H₅⁴⁺ as a bow tie, lowest π state: a lower bound from the local energy of a combination of Slater functions

An electron moves around these fixed nuclei, with positions (x, y, z) in bohr:
  1: charge 1 at (0, 0, 0)
  2: charge 1 at (2.44, 1.12, 0)
  3: charge 1 at (2.44, −1.12, 0)
  4: charge 1 at (−2.44, 1.12, 0)
  5: charge 1 at (−2.44, −1.12, 0)
E is the lowest level that is odd in z. In atomic units, without the constant repulsion between the nuclei, H = −∇²/2 + V, where V is the sum over the nuclei of −(charge)/(distance from the nucleus). The lowest such state is χ = z times a positive function, as it has no nodes beyond those that its symmetry forces. Since ∇²χ = 0, ∇²(χf) = χΔf, where Δf = ∇²f + 2∇χ·∇f/χ.
A variational calculation with many Gaussians gives E ≈ −1.2589 (computed). The task is to prove a lower bound without a basis set.

Terms that are alike share a coefficient, and are written as sums:
  Σ is over all the nuclei
  Σ_B is over nuclei 2, 3, 4 and 5
  Σ_K is over the pairs (2, 3) and (4, 5), 2.2 apart
  Σ_L is over the pairs (1, 2), (1, 3), (1, 4) and (1, 5), 2.7 apart
  Σ_T is over the triples (1, 2, 3) and (1, 4, 5)
Inside a sum, a, b and d are the electron's distances from the first, second and third nucleus. So |∇a| = 1 and Δa = 4/a, and c = ∇a·∇b is the cosine of the angle between the directions to the two nuclei. Also r² = x² + y² + z².

For a positive function P, which may have cusps but no kink across a surface, the local energy of φ = χP is
  W = Hφ/φ = V − ΔP/(2P).
For any state ψ of this symmetry, integration by parts gives ⟨ψ|H − W|ψ⟩ = ∫|∇ψ − ψ∇φ/φ|²/2 ≥ 0, so E ≥ inf W (Barta's inequality). If P is a linear combination of fixed functions, W ≥ a given bound is one linear constraint on the coefficients for each point, so the best bound comes from linear programs, and needs no integrals. Only a few constraints are active. Adding a multiple of f to P changes W at the rate ((V − W)f − Δf/2)/P. The sum of these rates, weighted by the active constraints' Lagrange multipliers, is the rate at which the best bound starts to change, so it gives the coefficient's sign. The exception is an f that outgrows P far away, as a negative coefficient would then make P negative. Limits are for ε → 0⁺. Where W diverges, the constraint is that its leading coefficient is not negative, and the rates are those of that coefficient. The rates use the printed coefficients. Multipliers and optimized values are only computed. The multipliers add up to 1, apart from those where W diverges, and negligible ones are left out. “Proved” means that P > 0 and W ≥ the bound were verified for all configurations by interval arithmetic on boxes, with 1/r as a coordinate far away, and with each pole bounded through its coefficient. Proved bounds are rounded down, and the gaps and their percentages come from the bounds and E as printed.

Far away, W tends to −k²/2 if P falls off as exp(−kr), so the bound can only approach E if k ≤ √(−2E) ≈ 1.59. Start with equal orbitals on all the nuclei, P = Σ(exp(−1.4a)). At a nucleus, W has a pole with coefficient 2.8/P minus the charge. For one nucleus of each kind:
  nucleus 1: P ≈ 1.093, coefficient 1.562
  nucleus 2: P ≈ 1.068, coefficient 1.622
No pole is negative, and E ≥ −1.64 is proved, which leaves a gap of 0.38 to the computed E. W is lowest at (1.4, 0, 0), 1.4 from nucleus 1, which is constraint (1).

Each new term comes from a scan of simple ones, with exponents and constants sized from the variational calculation. Every candidate in turn is added, with all the coefficients roughly optimized, and is set aside if that fails or makes them very large. One of the rest is picked by how close its bound comes to the computed E, with a penalty for a long formula. The other candidates shown are sampled afterwards, favouring those that gain, but leaving out any that beat it or nearly tie. Pairs of the candidates shown are tried too, though some may be skipped. A pair is kept only if it looks clearly better than those tried that include the term picked and have no tiny coefficient. The search also tries dropping a term that it added earlier. These tries are reported only when they are adopted.

Round 1. About 80 candidates are tried for a term βf, including these:
  f = Σ_L((a + b)² exp(−0.7a − 0.7b)), Δf = Σ_L((8(a + b)/a − 2.8(a + b)²/a + 8(a + b)/b − 2.8(a + b)²/b + 4(1 + c) − 5.6(1 + c)(a + b) + 0.98(1 + c)(a + b)²) exp(−0.7a − 0.7b)). It outgrows P far away, so β ≥ 0.
  f = Σ_L((b − a) exp(−1.4b)), Δf = Σ_L((−4/a + 4/b − 8.4 + 5.6a/b − 1.96a + 1.96b + 2.8c) exp(−1.4b)).
  f = Σ_L(exp(−1.12a − 0.28b)), Δf = Σ_L((−4.48/a − 1.12/b + 0.0784(17 + 8c)) exp(−1.12a − 0.28b)).
  f = Σ_L(exp(−0.7a − 1.4b)), Δf = Σ_L((−2.8/a − 5.6/b + 2.45 + 1.96c) exp(−0.7a − 1.4b)).
  f = Σ_L(exp(−0.7a − 0.7b)), Δf = Σ_L((−2.8/a − 2.8/b + 0.98(1 + c)) exp(−0.7a − 0.7b)).
With all the coefficients optimized again:
  f | rate at (1) | best β | bound
  Σ_L((a + b)² exp(−0.7a − 0.7b)) | −5.6 | no gain (meaning under about 1% of what is left to gain)
  Σ_L((b − a) exp(−1.4b)) | 1.5 | 0.25 | −1.46
  Σ_L(exp(−1.12a − 0.28b)) | 0.40 | 0.78 | −1.55
  Σ_L(exp(−0.7a − 1.4b)) | 0.31 | 0.67 | −1.55
  Σ_L(exp(−0.7a − 0.7b)) | 0.52 | 11 | −1.38
Keep Σ_L(exp(−0.7a − 0.7b)), so that P = Σ(exp(−1.4a)) + β Σ_L(exp(−0.7a − 0.7b)).
With β = 10, E ≥ −1.385 is proved, which leaves a gap of 0.13.
At the optimum, the active constraints are:
  (1) (0, 0, 2.5), 2.5 from nucleus 1: multiplier 0.87
  (2) (3.1, 0, 0), 1.3 from nuclei 2 and 3: multiplier 0.13

Round 2. About 80 candidates are tried for a term γf, including these:
  f = exp(−1.4√(10 + r²)), Δf = (1.96r²/(10 + r²) + 1.4r²/((10 + r²)√(10 + r²)) − 7/√(10 + r²)) exp(−1.4√(10 + r²)).
  f = Σ_L((a + b) exp(−0.7a − 0.7b)), Δf = Σ_L((4/a − 2.8(a + b)/a + 4/b − 2.8(a + b)/b − 2.8(1 + c) + 0.98(1 + c)(a + b)) exp(−0.7a − 0.7b)). It outgrows P far away, so γ ≥ 0.
  f = exp(−1.4√(5 + r²)), Δf = (1.96r²/(5 + r²) + 1.4r²/((5 + r²)√(5 + r²)) − 7/√(5 + r²)) exp(−1.4√(5 + r²)).
  f = z² exp(−1.4√(5 + r²))/(5 + r²), Δf = (6/(5 + r²) − 12.6z²/((5 + r²)√(5 + r²)) − 18z²/(5 + r²)² + 1.96r²z²/(5 + r²)² + 7r²z²/((5 + r²)²√(5 + r²)) + 8r²z²/(5 + r²)³) exp(−1.4√(5 + r²)).
  f = Σ_L((a − b) exp(−1.4a)), Δf = Σ_L((4/a − 4/b − 8.4 + 5.6b/a + 1.96a − 1.96b + 2.8c) exp(−1.4a)).
  f = Σ_L((b² − a²) exp(−2b)), Δf = Σ_L((8a²/b − 16b − 4a² + 8ac + 4b²) exp(−2b)).
  f = Σ_B(a exp(−4a)), Δf = Σ_B((4/a − 24 + 16a) exp(−4a)).
With all the coefficients optimized again:
  f | rates at (1), (2) | weighted sum | best γ | bound
  exp(−1.4√(10 + r²)) | 0.0019, −0.00095 | 0.0015 | 16 | −1.345
  Σ_L((a + b) exp(−0.7a − 0.7b)) | 0.099, −0.048 | 0.080 | 0.31 | −1.350
  exp(−1.4√(5 + r²)) | 0.0043, −0.0025 | 0.0034 | 6.5 | −1.349
  z² exp(−1.4√(5 + r²))/(5 + r²) | 0.0067, −0.00075 | 0.0057 | 3.1 | −1.366
  Σ_L((a − b) exp(−1.4a)) | 0.031, 0.040 | 0.032 | 0.16 | −1.379
  Σ_L((b² − a²) exp(−2b)) | 0.0024, −0.34 | −0.042 | −0.22 | −1.380
  Σ_B(a exp(−4a)) | −0.000053, −0.0087 | −0.0012 | −3.1 | −1.381
Keep exp(−1.4√(10 + r²)), so that P = Σ(exp(−1.4a)) + β Σ_L(exp(−0.7a − 0.7b)) + γ exp(−1.4√(10 + r²)).
With γ = 16 and β = 4, E ≥ −1.346 is proved, which leaves a gap of 0.087.
At the optimum, the active constraints are:
  (1) (2.5, 0, 1.2), 1.6 from nuclei 2 and 3: multiplier 0.71
  (2) (0, 0, 2.2), 2.2 from nucleus 1: multiplier 0.29

Round 3. So far k = 1.4. Try other values in P = Σ(exp(−ka)) + β Σ_L(exp(−0.5ka − 0.5kb)) + γ exp(−k√(10 + r²)), optimizing the coefficients for each:
  k = 1.1: −1.397
  k = 1.2: −1.374
  k = 1.3: −1.352
  k = 1.4: −1.345
  k = 1.5: −1.378
So k stays at 1.4.

Round 4. About 80 candidates are tried for a term δf, including these:
  f = Σ_L((a² − b²) exp(−2a)), Δf = Σ_L((−16a + 8b²/a + 4a² − 4b² + 8bc) exp(−2a)).
  f = Σ_T((a + b + d) exp(−0.47a − 0.47b − 0.47d)).
  f = Σ_K(exp(−0.7a − 0.7b)), Δf = Σ_K((−2.8/a − 2.8/b + 0.98(1 + c)) exp(−0.7a − 0.7b)).
  f = Σ_K((a + b)² exp(−0.7a − 0.7b)), Δf = Σ_K((8(a + b)/a − 2.8(a + b)²/a + 8(a + b)/b − 2.8(a + b)²/b + 4(1 + c) − 5.6(1 + c)(a + b) + 0.98(1 + c)(a + b)²) exp(−0.7a − 0.7b)). It outgrows P far away, so δ ≥ 0.
With all the coefficients optimized again:
  f | rates at (1), (2) | weighted sum | best δ | bound
  Σ_L((a² − b²) exp(−2a)) | 0.20, 0.35 | 0.24 | 0.029 | −1.338
  Σ_T((a + b + d) exp(−0.47a − 0.47b − 0.47d)) | 0.077, 0.033 | 0.064 | 0.12 | −1.340
  Σ_K(exp(−0.7a − 0.7b)) | 0.084, −0.011 | 0.056 | 28 | −1.292
  Σ_K((a + b)² exp(−0.7a − 0.7b)) | −0.41, −0.030 | −0.30 | no gain
Keep Σ_K(exp(−0.7a − 0.7b)), so that P = Σ(exp(−1.4a)) + β Σ_L(exp(−0.7a − 0.7b)) + γ exp(−1.4√(10 + r²)) + δ Σ_K(exp(−0.7a − 0.7b)).
With δ = 30, γ = 900 and β = 80, E ≥ −1.293 is proved, which leaves a gap of 0.034.
At the optimum, the active constraints are:
  (1) (2.1, 0, 1.8), 2.1 from nuclei 2 and 3: multiplier 0.97
  (2) (2.8, 2.3, 0), 1.2 from nucleus 2: multiplier 0.03

Round 5. About 80 candidates are tried for a term ηf, including these:
  f = Σ_L(ab exp(−2a − 2b)), Δf = Σ_L((4a/b + 4b/a − 12a − 12b + 2c + 8ab − 4ac − 4bc + 8abc) exp(−2a − 2b)).
  f = Σ_T(exp(−0.47a − 0.47b − 0.47d)).
  f = Σ_L(exp(−a − b)), Δf = Σ_L((−4/a − 4/b + 2 + 2c) exp(−a − b)).
  f = Σ_L(a exp(−1.4b)), Δf = Σ_L((4/a − 5.6a/b + 1.96a − 2.8c) exp(−1.4b)). It outgrows P far away, so η ≥ 0.
  f = Σ_K(b² exp(−1.4a) + a² exp(−1.4b)), Δf = Σ_K((10 − 5.6b²/a + 1.96b² − 5.6bc) exp(−1.4a) + (10 − 5.6a²/b + 1.96a² − 5.6ac) exp(−1.4b)). It outgrows P far away, so η ≥ 0.
Two more from the sample are left out, because their weighted sums of rates are unreliable.
With all the coefficients optimized again:
  f | rates at (1), (2) | weighted sum | best η | bound
  Σ_L(ab exp(−2a − 2b)) | −0.000079, −0.000056 | −0.000078 | −260 | −1.277
  Σ_T(exp(−0.47a − 0.47b − 0.47d)) | 0.00055, −0.00019 | 0.00053 | no gain
  Σ_L(exp(−a − b)) | −0.00035, −0.00031 | −0.00035 | −63 | −1.276
  Σ_L(a exp(−1.4b)) | −0.0037, 0.11 | −0.00029 | no gain
  Σ_K(b² exp(−1.4a) + a² exp(−1.4b)) | −0.028, 0.44 | −0.014 | no gain
Keep Σ_L(exp(−a − b)), so that P = Σ(exp(−1.4a)) + β Σ_L(exp(−0.7a − 0.7b)) + γ exp(−1.4√(10 + r²)) + δ Σ_K(exp(−0.7a − 0.7b)) + η Σ_L(exp(−a − b)).
With η = −60, δ = 20, γ = 550 and β = 98, E ≥ −1.2765 is proved, which leaves a gap of 0.018.

Round 6. About 70 candidates are tried for a term ζf, including these:
  f = exp(−2√(10 + r²)), Δf = (4r²/(10 + r²) + 2r²/((10 + r²)√(10 + r²)) − 10/√(10 + r²)) exp(−2√(10 + r²)).
  f = Σ_T((a + b + d) exp(−0.47a − 0.47b − 0.47d)).
  f = Σ_B(exp(−1.4a)), Δf = Σ_B((1.96 − 5.6/a) exp(−1.4a)).
  f = z² exp(−1.4√(5 + r²))/(5 + r²).
  f = Σ_K(ab exp(−2a − 2b)), Δf = Σ_K((4a/b + 4b/a − 12a − 12b + 2c + 8ab − 4ac − 4bc + 8abc) exp(−2a − 2b)).
With all the coefficients optimized again:
  f | best ζ | bound
  exp(−2√(10 + r²)) | 800 | −1.2711
  Σ_T((a + b + d) exp(−0.47a − 0.47b − 0.47d)) | −3.3 | −1.2720
  Σ_B(exp(−1.4a)) | −0.76 | −1.2753
  z² exp(−1.4√(5 + r²))/(5 + r²) | 8.5 | −1.2750
  Σ_K(ab exp(−2a − 2b)) | 9.7 | −1.2758
Keep exp(−2√(10 + r²)), so that P = Σ(exp(−1.4a)) + β Σ_L(exp(−0.7a − 0.7b)) + γ exp(−1.4√(10 + r²)) + δ Σ_K(exp(−0.7a − 0.7b)) + η Σ_L(exp(−a − b)) + ζ exp(−2√(10 + r²)).
With ζ = 800, η = −70, δ = 28, γ = 580 and β = 112, E ≥ −1.2715 is proved, which leaves a gap of 0.013.

In all, P = Σ(exp(−1.4a)) + 112 Σ_L(exp(−0.7a − 0.7b)) + 580 exp(−1.4√(10 + r²)) + 28 Σ_K(exp(−0.7a − 0.7b)) − 70 Σ_L(exp(−a − b)) + 800 exp(−2√(10 + r²))
gives E ≥ −1.2715. The gap is 1.0% of the binding energy, −E.